A lower bound worked in full for BCl₂⁺, (4e, 4o)

The model geometry is linear, with these bond lengths in Å: each B–Cl 1.62. H is the Coulomb Hamiltonian of 4 electrons in the 4 natural orbitals of a ¹Ag CASSCF/cc-pVDZ solution, with 17 inner orbitals (6 ag, 2 b₂g, 2 b₃g, 5 b₁u, 1 b₂u, 1 b₃u) kept full.

Orbitals (D2h labels; main atomic weights):
1 (b₂u), 2 (b₃u): π(B–Cl); Cl 3p 77%, B 2p 22%
3 (b₂u), 4 (b₃u): π*(B–Cl); B 2p 73%, Cl 3p 23%

With E_pq = Σ_σ a†_pσ a_qσ, and leaving out the constant energy of the nuclei and inner orbitals, H = Σ h_pq E_pq + ½ Σ (pq|rs)(E_pq E_rs − δ_qr E_ps). The integrals below, rounded to whole millihartrees (mEh), define this finite model, whose lower bounds say nothing about the continuum. Those not related to them by permutation symmetry are zero.
h₁₁ = −1771, h₂₂ = −1771, h₃₃ = −1380, h₄₄ = −1380, h₁₃ = 2, h₂₄ = −2
(11|11) = 342, (22|22) = 342, (33|33) = 435, (44|44) = 435, (11|22) = 318, (11|33) = 344, (11|44) = 325, (22|33) = 325, (22|44) = 344, (33|44) = 399
(12|12) = 12, (13|13) = 64, (14|14) = 7, (23|23) = 7, (24|24) = 64, (34|34) = 18
(11|24) = 3, (12|14) = −2, (12|23) = 2, (12|34) = −10, (13|22) = −3, (13|24) = −50, (13|33) = −63, (13|44) = −53, (14|23) = −7, (14|34) = −5, (23|34) = 5, (24|33) = 53, (24|44) = 63

Enclose its lowest singlet energy E by a trial state and a certificate short enough to check.

Energy bounds are rounded outwards (lower ones down, upper ones up), and floors on eigenvalues and the certificate's constant are rounded down. Gaps come from the printed energies.

The determinant Φ with occupations |2200⟩ has E₀ = 2h₁₁ + 2h₂₂ + (11|11) + (22|22) + 4(11|22) − 2(12|12) = −5152. These orthogonal functions have its spin:
E₃₁E₄₂Φ, with squared norm 4 and coupling to Φ 4(13|24) − 2(14|23) = −186
E₃₁²Φ/2, with coupling to Φ (13|13) = 64, lies −2h₁₁ + 2h₃₃ − (11|11) + (33|33) − 4(11|22) + 4(22|33) + 2(12|12) − 2(23|23) = 913 above it
E₄₂²Φ/2, with coupling to Φ (24|24) = 64
On Φ and these, H − E₀ has the lower triangle [0; −186, 4044; 64, −180, 913; 64, −180, 0, 913]. The coefficients 1, 0.04, −0.06, −0.06 give E ≤ −5152 − 15.468/1.0136 ≤ −5167.26. Full CI, which is numerically exact, gives E ≤ −5168.214, so the correlation energy E₀ − E is 16.214 mEh.

On 4 electrons, H is a sum over pairs of K = (h + h′)/3 + v, where h and h′ act on the pair's two electrons and v is their repulsion. A singlet has on average 3 singlet and 3 triplet pairs. Each costs at least K's lowest eigenvalue for its spin (the D condition). The normalized pair 11 has 2×(−1771)/3 + 342 = −838.7, and 12 has (−1771 − 1771)/3 + 318 ± 12. Here are K's blocks, as rounded lower triangles, each with a floor on its eigenvalues that was proved by exact elimination.
Singlet 11, 13, 22, 24, 33, 44: [−838.7; 0.9, −642.3; 12.0, 2.8, −838.7; −2.8, −17.0, −0.9, −642.3; 64.0, −88.2, 7.0, 7.1, −485.0; 7.0, −7.1, 64.0, 88.2, 18.0, −485.0] ≥ −860.5
Singlet 12, 14, 23, 34: [−850.7; 0.3, −718.3; −0.3, −60.0, −718.3; −57.0, −57.3, 57.3, −503.0] ≥ −860.7
Triplet 12, 14, 23, 34: [−874.7; 4.3, −732.3; 4.3, 40.0, −732.3; −43.0, −47.3, −47.3, −539.0] ≥ −880.2
Triplet 13, 24: [−770.3; −3.0, −770.3] ≥ −773.4
So E ≥ −3×860.7 − 3×880.2 = −5222.7, a gap of 336% of the correlation energy.

Holes give the Q condition. The full shell has the Fock elements F₁₁ = −1771 + 342 + 2×318 − 12 + 2×344 − 64 + 2×325 − 7 = 462, F₂₂ = −1771 + 342 + 2×318 − 12 + 2×325 − 7 + 2×344 − 64 = 462, F₃₃ = −1380 + 435 + 2×344 − 64 + 2×325 − 7 + 2×399 − 18 = 1102, F₄₄ = −1380 + 435 + 2×325 − 7 + 2×344 − 64 + 2×399 − 18 = 1102, F₁₃ = −170 and F₂₄ = 170, and the energy tr(h + F) = −3174. Its 4 holes have −F for h and the same repulsion, and form 3 singlet and 3 triplet pairs.
Singlet 11, 13, 22, 24, 33, 44: [34.0; 80.1, −113.3; 12.0, 2.8, 34.0; −2.8, −17.0, −80.1, −113.3; 64.0, −9.0, 7.0, 7.1, −299.7; 7.0, −7.1, 64.0, 9.0, 18.0, −299.7] ≥ −328.2
Singlet 12, 14, 23, 34: [22.0; −55.7, −189.3; 55.7, −60.0, −189.3; −57.0, −1.3, 1.3, −317.7] ≥ −328.2
Triplet 12, 14, 23, 34: [−2.0; −51.7, −203.3; −51.7, 40.0, −203.3; −43.0, 8.7, 8.7, −353.7] ≥ −359.0
Triplet 13, 24: [−241.3; −3.0, −241.3] ≥ −244.4
So E ≥ −3174 − 3×328.2 − 3×359.0 = −5235.6, a gap of 416%.

Subtracting squares first does better. Let γ_pq = ⟨E_pq⟩ and Γ_pq,rs = Σ_στ ⟨a†_pσ a†_qτ a_sτ a_rσ⟩ = Γ_qp,sr = Γ_rs,pq in a real state, so that ⟨H⟩ = Σ h_pq γ_pq + ½ Σ (pr|qs) Γ_pq,rs. ‖B‖² is ⟨B†B⟩ summed over any spin components, P†_pq = a†_p↑a†_q↓ + a†_q↑a†_p↓ (one term if p = q), and σ_pq = a†_p σ a_q with Pauli's matrices.
s₁ = ‖E₂₄ − 0.54E₁₃ + 0.13E₄₂ − 0.13E₃₁‖² = 0.0169γ₁₁ + 0.0169γ₂₂ + 0.2916γ₃₃ + γ₄₄ + 0.3085Γ₁₃,₃₁ + 1.0169Γ₂₄,₄₂ + 0.1404Γ₁₁,₃₃ − 0.4004Γ₁₂,₃₄ − 1.1138Γ₁₄,₃₂ + 0.26Γ₂₂,₄₄
s₂ = ‖P†₁₂ + 0.09P†₂₃ − 0.07P†₃₄‖² = 2.026 − γ₁₁ − 1.0081γ₂₂ − 0.013γ₃₃ − 0.0049γ₄₄ − 0.18γ₁₃ + 0.0126γ₂₄ + Γ₁₂,₁₂ + Γ₁₂,₂₁ + 0.0081Γ₂₃,₂₃ + 0.0081Γ₂₃,₃₂ + 0.0049Γ₃₄,₃₄ + 0.0049Γ₃₄,₄₃ + 0.18Γ₁₂,₂₃ + 0.18Γ₁₂,₃₂ − 0.14Γ₁₂,₃₄ − 0.14Γ₁₂,₄₃ − 0.0126Γ₂₃,₃₄ − 0.0126Γ₂₃,₄₃
s₃ = ‖P†₁₁ + 0.08P†₂₂ + 0.07P†₃₃ + 0.03P†₄₄‖² = 1.0122 − γ₁₁ − 0.0064γ₂₂ − 0.0049γ₃₃ − 0.0009γ₄₄ + 0.5Γ₁₁,₁₁ + 0.0032Γ₂₂,₂₂ + 0.00245Γ₃₃,₃₃ + 0.00045Γ₄₄,₄₄ + 0.08Γ₁₁,₂₂ + 0.07Γ₁₁,₃₃ + 0.03Γ₁₁,₄₄ + 0.0056Γ₂₂,₃₃ + 0.0024Γ₂₂,₄₄ + 0.0021Γ₃₃,₄₄
s₄ = ‖P†₂₂ − 0.13P†₂₄ + 0.08P†₄₄‖² = 1.0402 − 1.0169γ₂₂ − 0.0233γ₄₄ + 0.2808γ₂₄ + 0.5Γ₂₂,₂₂ + 0.0169Γ₂₄,₂₄ + 0.0169Γ₂₄,₄₂ + 0.0032Γ₄₄,₄₄ − 0.26Γ₂₂,₂₄ + 0.08Γ₂₂,₄₄ − 0.0208Γ₂₄,₄₄
s₅ = ‖E₁₃ − 0.29E₄₄ − 0.09E₄₂ + 0.07E₃₁‖² = 0.0049γ₁₁ + 0.0081γ₂₂ + γ₃₃ + 0.0841γ₄₄ + 0.0522γ₂₄ + 1.0049Γ₁₃,₃₁ + 0.0081Γ₂₄,₄₂ + 0.0841Γ₄₄,₄₄ + 0.14Γ₁₁,₃₃ − 0.18Γ₁₂,₃₄ − 0.0126Γ₁₄,₃₂ − 0.6206Γ₁₄,₃₄ + 0.0522Γ₂₄,₄₄
s₆ = ‖σ₁₃ − 0.91σ₁₁‖² = 2.4843γ₁₁ + 3γ₃₃ − 5.46γ₁₃ − 2.4843Γ₁₁,₁₁ − 2Γ₁₃,₁₃ − Γ₁₃,₃₁ + 5.46Γ₁₁,₁₃
s₇ = ‖E₁₂ − 0.87E₃₄ + 0.75E₂₃ − 0.21E₄₃‖² = γ₂₂ + 0.6066γ₃₃ + 0.7569γ₄₄ + Γ₁₂,₂₁ + 0.5625Γ₂₃,₃₂ + 0.801Γ₃₄,₄₃ + 1.5Γ₁₃,₂₂ − 0.42Γ₁₃,₂₄ − 1.74Γ₁₄,₂₃ − 0.315Γ₂₃,₃₄ − 1.305Γ₂₄,₃₃ + 0.3654Γ₃₃,₄₄
s₈ = ‖E₂₃ + 0.57E₃₄ − 0.35E₄₃ − 0.33E₁₂‖² = 0.1089γ₂₂ + 1.1225γ₃₃ + 0.3249γ₄₄ + 0.1089Γ₁₂,₂₁ + Γ₂₃,₃₂ + 0.4474Γ₃₄,₄₃ − 0.66Γ₁₃,₂₂ + 0.231Γ₁₃,₂₄ − 0.3762Γ₁₄,₂₃ − 0.7Γ₂₃,₃₄ + 1.14Γ₂₄,₃₃ − 0.399Γ₃₃,₄₄
s₉ = ‖P†₂₂ − 0.09P†₁₁ + 0.08P†₄₄ + 0.01P†₃₃‖² = 1.0146 − 0.0081γ₁₁ − γ₂₂ − 0.0001γ₃₃ − 0.0064γ₄₄ + 0.00405Γ₁₁,₁₁ + 0.5Γ₂₂,₂₂ + 0.00005Γ₃₃,₃₃ + 0.0032Γ₄₄,₄₄ − 0.09Γ₁₁,₂₂ − 0.0009Γ₁₁,₃₃ − 0.0072Γ₁₁,₄₄ + 0.01Γ₂₂,₃₃ + 0.08Γ₂₂,₄₄ + 0.0008Γ₃₃,₄₄

In ⟨H⟩ − 142s₁ − 46.1s₂ − 172.9s₃ − 72.4s₄ − 126s₅ − 2.3s₆ − 22s₇ − 40s₈ − 25s₉, these coefficients change:
constant: −2.026×46.1 − 1.0122×172.9 − 1.0402×72.4 − 1.0146×25 ≥ −369.09
γ₁₁: −1771 − 0.0169×142 + 46.1 + 172.9 − 0.0049×126 − 2.4843×2.3 + 0.0081×25 ≈ −1560.53
γ₂₂: −1771 − 0.0169×142 + 1.0081×46.1 + 0.0064×172.9 + 1.0169×72.4 − 0.0081×126 − 22 − 0.1089×40 + 25 ≈ −1654.57
γ₃₃: −1380 − 0.2916×142 + 0.013×46.1 + 0.0049×172.9 − 126 − 3×2.3 − 0.6066×22 − 1.1225×40 + 0.0001×25 ≈ −1611.1
γ₄₄: −1380 − 142 + 0.0049×46.1 + 0.0009×172.9 + 0.0233×72.4 − 0.0841×126 − 0.7569×22 − 0.3249×40 + 0.0064×25 ≈ −1560.02
γ₁₃: 4 + 0.18×46.1 + 5.46×2.3 ≈ 24.86
γ₂₄: −4 − 0.0126×46.1 − 0.2808×72.4 − 0.0522×126 ≈ −31.49
Γ₁₁,₁₁: 171 − 0.5×172.9 + 2.4843×2.3 − 0.00405×25 ≈ 90.16
Γ₁₂,₁₂: 318 − 46.1 = 271.9
Γ₁₂,₂₁: 12 − 46.1 − 22 − 0.1089×40 ≈ −60.46
Γ₁₃,₁₃: 344 + 2×2.3 = 348.6
Γ₁₃,₃₁: 64 − 0.3085×142 − 1.0049×126 + 2.3 ≈ −104.12
Γ₂₂,₂₂: 171 − 0.0032×172.9 − 0.5×72.4 − 0.5×25 ≈ 121.75
Γ₂₃,₂₃: 325 − 0.0081×46.1 ≈ 324.63
Γ₂₃,₃₂: 7 − 0.0081×46.1 − 0.5625×22 − 40 ≈ −45.75
Γ₂₄,₂₄: 344 − 0.0169×72.4 ≈ 342.78
Γ₂₄,₄₂: 64 − 1.0169×142 − 0.0169×72.4 − 0.0081×126 ≈ −82.64
Γ₃₃,₃₃: 217.5 − 0.00245×172.9 − 0.00005×25 ≈ 217.08
Γ₃₄,₃₄: 399 − 0.0049×46.1 ≈ 398.77
Γ₃₄,₄₃: 18 − 0.0049×46.1 − 0.801×22 − 0.4474×40 ≈ −17.74
Γ₄₄,₄₄: 217.5 − 0.00045×172.9 − 0.0032×72.4 − 0.0841×126 − 0.0032×25 ≈ 206.51
Γ₁₁,₁₃: −5.46×2.3 ≈ −12.56
Γ₁₁,₂₂: 12 − 0.08×172.9 + 0.09×25 ≈ 0.42
Γ₁₁,₃₃: 64 − 0.1404×142 − 0.07×172.9 − 0.14×126 + 0.0009×25 ≈ 14.34
Γ₁₁,₄₄: 7 − 0.03×172.9 + 0.0072×25 ≈ 1.99
Γ₁₂,₂₃: 4 − 0.18×46.1 ≈ −4.3
Γ₁₂,₃₂: −6 − 0.18×46.1 ≈ −14.3
Γ₁₂,₃₄: −100 + 0.4004×142 + 0.14×46.1 + 0.18×126 ≈ −14.01
Γ₁₂,₄₃: −14 + 0.14×46.1 ≈ −7.55
Γ₁₃,₂₂: 4 − 1.5×22 + 0.66×40 = −2.6
Γ₁₃,₂₄: −20 + 0.42×22 − 0.231×40 = −20
Γ₁₄,₂₃: −20 + 1.74×22 + 0.3762×40 ≈ 33.33
Γ₁₄,₃₂: −100 + 1.1138×142 + 0.0126×126 ≈ 59.75
Γ₁₄,₃₄: −106 + 0.6206×126 ≈ −27.8
Γ₂₂,₂₄: 0.26×72.4 ≈ 18.82
Γ₂₂,₃₃: 7 − 0.0056×172.9 − 0.01×25 ≈ 5.78
Γ₂₂,₄₄: 64 − 0.26×142 − 0.0024×172.9 − 0.08×72.4 − 0.08×25 ≈ 18.87
Γ₂₃,₃₄: 10 + 0.0126×46.1 + 0.315×22 + 0.7×40 ≈ 45.51
Γ₂₃,₄₃: 106 + 0.0126×46.1 ≈ 106.58
Γ₂₄,₃₃: 10 + 1.305×22 − 1.14×40 = −6.89
Γ₂₄,₄₄: 126 + 0.0208×72.4 − 0.0522×126 ≈ 120.93
Γ₃₃,₄₄: 18 − 0.0021×172.9 − 0.3654×22 + 0.399×40 − 0.0008×25 ≈ 25.54
Sharing each, unrounded, among its equal moments gives new integrals, and a new K.
Singlet 11, 13, 22, 24, 33, 44: [−860.03; −3.02, −812.74; 0.42, −1.84, −859.56; −2.83, −17.00, 5.89, −811.40; 14.34, −83.24, 5.78, −4.87, −639.92; 1.99, −7.07, 18.87, 78.09, 25.54, −626.98] ≥ −861.30
Singlet 12, 14, 23, 34: [−860.26; −4.25, −708.18; −5.16, 46.54, −809.68; −10.78, −14.76, 70.80, −676.01] ≥ −861.15
Triplet 12, 14, 23, 34: [−739.34; −0.25, −722.18; 0.86, −13.21, −718.18; −3.23, −4.76, −25.29, −640.52] ≥ −739.50
Triplet 13, 24: [−604.49; −3.00, −646.11] ≥ −646.33
So E ≥ −369.09 − 3×861.30 − 3×739.50 = −5171.49, a gap of 20%, and with the short trial state −5171.49 ≤ E ≤ −5167.26.

What each square buys, with the weights optimized afresh each time:
square | E ≥ with those up to it | E ≥ with all but it
s₁ | −5202.4 | −5197.0
s₂ | −5202.0 | −5194.1
s₃ | −5198.9 | −5198.8
s₄ | −5188.1 | −5181.7
s₅ | −5181.1 | −5179.4
s₆ | −5177.9 | −5174.4
s₇ | −5176.2 | −5177.8
s₈ | −5171.7 | −5176.2
s₉ | −5171.2 | −5171.7

A semidefinite program over all squares of aa, a†a† and a†a (DQG) certifies −5168.351 (a gap of 0.84%, in 0.02 s). Adding T1 and T2′, the sums of two squares of cubic operators whose three-electron terms cancel, gives −5168.228 (a gap of 0.086%, in 0.05 s).